A nuclear rotor with a frozen quasiparticle at spin 21/2: bounds from sums of squares

A rigid core with rotational constants a_k = 6, 1, 3 carries a fixed angular momentum j = (0, 0, 9/2). Its energy is Σ a_k (S_k − j_k)², less the constant 60.75. On the 22 states of S = 21/2, with [S_x, S_y] = iS_z,
H = 6 S_x² + S_y² + 3 S_z² − 27 S_z.
Bound the lowest eigenvalue E.

Bounds are rounded outwards (lower ones down, upper ones up). Gaps and percentages come from the printed numbers, unless stated otherwise.

A coherent state along the unit vector n has ⟨S_x²⟩ = 105 n_x² + 5.25, so ⟨H⟩ = 630 n_x² + 105 n_y² + 315 n_z² − 283.5 n_z + 52.5. At n = (0, √0.5511, 0.67), E ≤ 61.9. At the unrounded minimum the curvatures of ⟨H⟩/S are 21.78 and 100.0, so harmonic fluctuations would lower its 61.82 by (√100.0 − √21.78)²/4, to 54.71 (uncertified). With m the projection on the unrounded best n, the states m = 19/2 and 17/2 lie 60.9 and 118 above m = 21/2, and |⟨21/2|H|17/2⟩| ≈ 28.3. Mixing m ≥ 17/2 gives E ≤ 55.32, m ≥ 13/2 gives E ≤ 53.99, m ≥ 5/2 gives E ≤ 53.11 and m ≥ −11/2 gives E ≤ 51.78.

Berezin–Lieb. H is an integral over coherent-state projectors, which resolve the identity, of a function found by S_x → 11.5 n_x and S_x² → 11.5·12 n_x² − 5.75. So E is at least that function's minimum on the sphere. The function is 828 n_x² + 138 n_y² + 414 n_z² − 310.5 n_z − 57.5. Adding −138 (n² − 1) and completing squares, E ≥ −57.5 + 138 − 155.25²/276 ≥ −6.9.

Real squares. Adding −1 times the Casimir S_x² + S_y² + S_z² = 120.75 gives H − 120.75 = 5 S_x² + 2 S_z² − 27 S_z. Completing each square, E ≥ 120.75 − 13.5²/2 ≥ 29.6. Equality would need the sharp values S_x = 0 and S_z = 6.75, against ΔS_x ΔS_y ≥ |⟨S_z⟩|/2 = 3.375.

Complex squares are positive too, and bring in the commutators:
A = 5.01 S_x + 0.2 iS_y, A†A = 25.1001 S_x² + 0.04 S_y² − 1.002 S_z,
B = 2.01 S_z − 13.4, B†B = 4.0401 S_z² − 53.868 S_z + 179.56.
With −0.99 times the Casimir,
H − 119.5425 = 5.01 S_x² + 0.01 S_y² + 2.01 S_z² − 27 S_z = A†A/5.01 + B†B/2.01 + r S_y² − 13.4²/2.01,
where r = 0.01 − 0.2²/5.01 ≈ 0.0020 > 0. So E ≥ 119.5425 − 13.4²/2.01 ≥ 30.20.

Diagonalization gives E ≤ 50.5853, which is about 11.2 below the best coherent state's 61.82. Gaps are shares of that 11.2. The ground state's unrounded moments give ⟨A†A/5.01⟩ ≈ 4.8, ⟨B†B/2.01⟩ ≈ 15 and ⟨r S_y²⟩ ≈ 0.099. The harmonic estimate is too high by 37%. The best sums of squares of polynomials of degree d in the spin give these bounds, beside the (uncertified) moments of their dual solutions. Each row has its own certificate, which isn't printed, so d = 1 can beat the rounded squares above.
d | operators | E ≥ | gap | ⟨S_x²⟩ | ⟨S_y²⟩ | ⟨S_z²⟩ | ⟨S_z⟩ | time
1 | 4 | 30.3683 | 181% | 0.15 | 76.20 | 44.40 | 6.66 | 20 ms
2 | 9 | 49.9378 | 5.8% | 1.23 | 51.20 | 68.32 | 7.91 | 50 ms
3 | 16 | 50.5735 | 0.11% | 1.21 | 49.05 | 70.50 | 8.04 | 0.2 s
4 | 25 | 50.5852 | 0.00089% | 1.20 | 48.96 | 70.59 | 8.05 | 0.4 s
exact | – | 50.5852 | – | 1.20 | 48.96 | 70.59 | 8.05 | –

For other spins, with the linear terms multiplied by S/10.5, the energy, that scale and each method's gap are below. The row S = 21/2 uses the figures above, and the others unrounded ones.
S | E ≤ | scale | Berezin–Lieb | real squares | d = 1 | d = 2
5/2 | 7.6 | 3.48 | 448% | 114% | 101% | 0.16%
5 | 17.6 | 6.96 | 397% | 118% | 109% | 0.60%
21/2 | 50.6 | 11.2 | 513% | 187% | 181% | 5.8%
21 | 146.1 | 16.0 | 733% | 303% | 298% | 17%
42 | 448.2 | 29.3 | 799% | 342% | 339% | 11%